Lower bounds from smaller clusters, for charges (+2, −1, −3, +2) of masses (∞, 10, 3, 1)

Four point charges move in continuous three-dimensional space, with H = Σ pᵢ²/2mᵢ + Σᵢ<ⱼ qᵢqⱼ/rᵢⱼ and ħ = 1. Particles 1 to 4 have charges +2, −1, −3, +2 and masses ∞, 10, 3, 1. E is the bottom of the spectrum. Labels such as 12 name groups of particles. Bound E by splitting H.

Bounds are rounded outwards (lower ones down, upper ones up). Gaps, and percentages of them, come from the printed numbers.

If H is split into pieces, E is at least the sum of their ground energies. An attraction −g/r with kinetic energy νk²/2, where the momentum k is conjugate to the separation, has the ground energy −g²/(2ν). An isolated pair has ν = 1/mᵢ + 1/mⱼ:
attracting pairs | g | ν | energy alone
12 | 2 | 0.1 | −20
13 | 6 | 1/3 | −54
24 | 2 | 1.1 | −20/11
34 | 6 | 4/3 | −13.5

Drop the repulsions (14, 23) and divide each particle's kinetic energy equally among its attractions. Rounded down, the pairs get ν₁₂ = 0.05; ν₁₃ = 1/6; ν₂₄ = 0.55; ν₃₄ = 2/3, so E ≥ −½[4/0.05 + 36/(1/6) + 4/0.55 + 36/(2/3)] ≥ −178.64. Better, particle 2 gives all to 12; 3 gives all to 13; 4 gives 0.25 to 24 and 0.75 to 34. Then ν₁₂ = 0.1; ν₁₃ = 1/3; ν₂₄ = 0.25; ν₃₄ = 0.75, and E ≥ −½[4/0.1 + 36/(1/3) + 4/0.25 + 36/0.75] = −106.00.

Any combination Σcₙpₙ with cⱼ − cᵢ = 1 (and c₁ = 0) is conjugate to the separation of i and j. A semidefinite program picks
k₁₂ = p₂ + 0.006p₃ + 0.136p₄, ν₁₂ = 0.0972
k₁₃ = 0.005p₂ + p₃ + 0.226p₄, ν₁₃ = 0.323
k₂₄ = −0.09p₂ + 0.028p₃ + 0.91p₄, ν₂₄ = 0.301
k₃₄ = 0.014p₂ − 0.1p₃ + 0.9p₄, ν₃₄ = 0.901
To three decimals, Σνk² is 0.1p₂² + 0.332p₃² + 0.997p₄² + 0.001p₂·p₄ − 0.001p₃·p₄, and twice the kinetic energy is 0.1p₂² + 0.333p₃² + p₄². Unrounded, the latter minus the former is positive semidefinite. So E ≥ −½[4/0.0972 + 36/0.323 + 4/0.301 + 36/0.901] ≥ −102.93.

A triple can also keep part of a repulsion. Each takes a positive part of the kinetic form, which fixes its three ν (rounded here, with their shares of the isolated values; the rest of each is spent in triples that lack that pair). Its energy is at least inf (hφ)/φ for its Hamiltonian h and any φ > 0 (Barta). Here log φ is a polynomial of 255 terms in compactified distances, and Bernstein expansions verify the infimum. With optimized shares:
123: potential −2/r₁₂ − 3.12/r₁₃ + 2.16/r₂₃, with ν₁₂ = 0.09684 (97%), ν₁₃ = 0.17032 (51%), ν₂₃ = 0.24271 (56%). Its pair 13 alone would have −28.58, and the triple is above −28.713.
134: potential −2.88/r₁₃ − 4.26/r₃₄ + 4/r₁₄, with ν₁₃ = 0.1630 (49%), ν₃₄ = 0.4204 (32%), ν₁₄ = 0.1702 (17%). Its pair 13 alone would have −25.44, and the triple is above −25.904.
234: potential −2/r₂₄ − 1.74/r₃₄ + 0.84/r₂₃, with ν₂₄ = 0.8895 (81%), ν₃₄ = 0.8192 (61%), ν₂₃ = 0.0014 (0.32%). Its pair 24 alone would have −2.248, and the triple is above −4.110.
No attraction goes to 124. So E ≥ −28.713 − 25.904 − 4.110 ≥ −58.73.

From above, 200 correlated Gaussians give E ≤ −57.25, in ball arithmetic. Relative to that energy:
pieces | E ≥ | gap | seconds
pairs, equal shares | −178.64 | 212% | –
pairs, tuned shares | −106.00 | 85% | –
pairs, mixed momenta | −102.93 | 80% | 0.02
triples | −58.73 | 2.6% | 47
Thus −58.73 ≤ E ≤ −57.25, from the row for triples. Triples close 97% of the gap that pairs leave.

The rest is uncertified. The triples' own trial energies add up to −58.34, so up to about 26% of their gap comes from bounding them, and the rest from the splitting. With the repulsions dropped, the best triples would give about −101. In the Gaussian state the repulsion is 8.24 (14) and 4.68 (23), or 28% of the pairs' gap of 45.68. Each triple's mean in that state exceeds its bound. The last column is the loss, relative to |E|, of the best splitting without that triple and its copies.
triple | mean | excess, over all copies | loss without it
123 | −28.096 | 0.617 | 31%
134 | −25.513 | 0.391 | 26%
234 | −3.644 | 0.466 | 4.1%

The relaxations' optimal ⟨1/r⟩, beside the Gaussian state's:
pairs | coupling | pairs' optimum | triples' optimum | Gaussians
12 | −2 | 20.6 | 3.8 | 1.58
13 | −6 | 18.6 | 17 | 18.0
14 | +4 | dropped | 2.4 | 2.06
23 | +3 | dropped | 2.2 | 1.56
24 | −2 | 6.64 | 2.6 | 1.93
34 | −6 | 6.66 | 2.6 | 2.09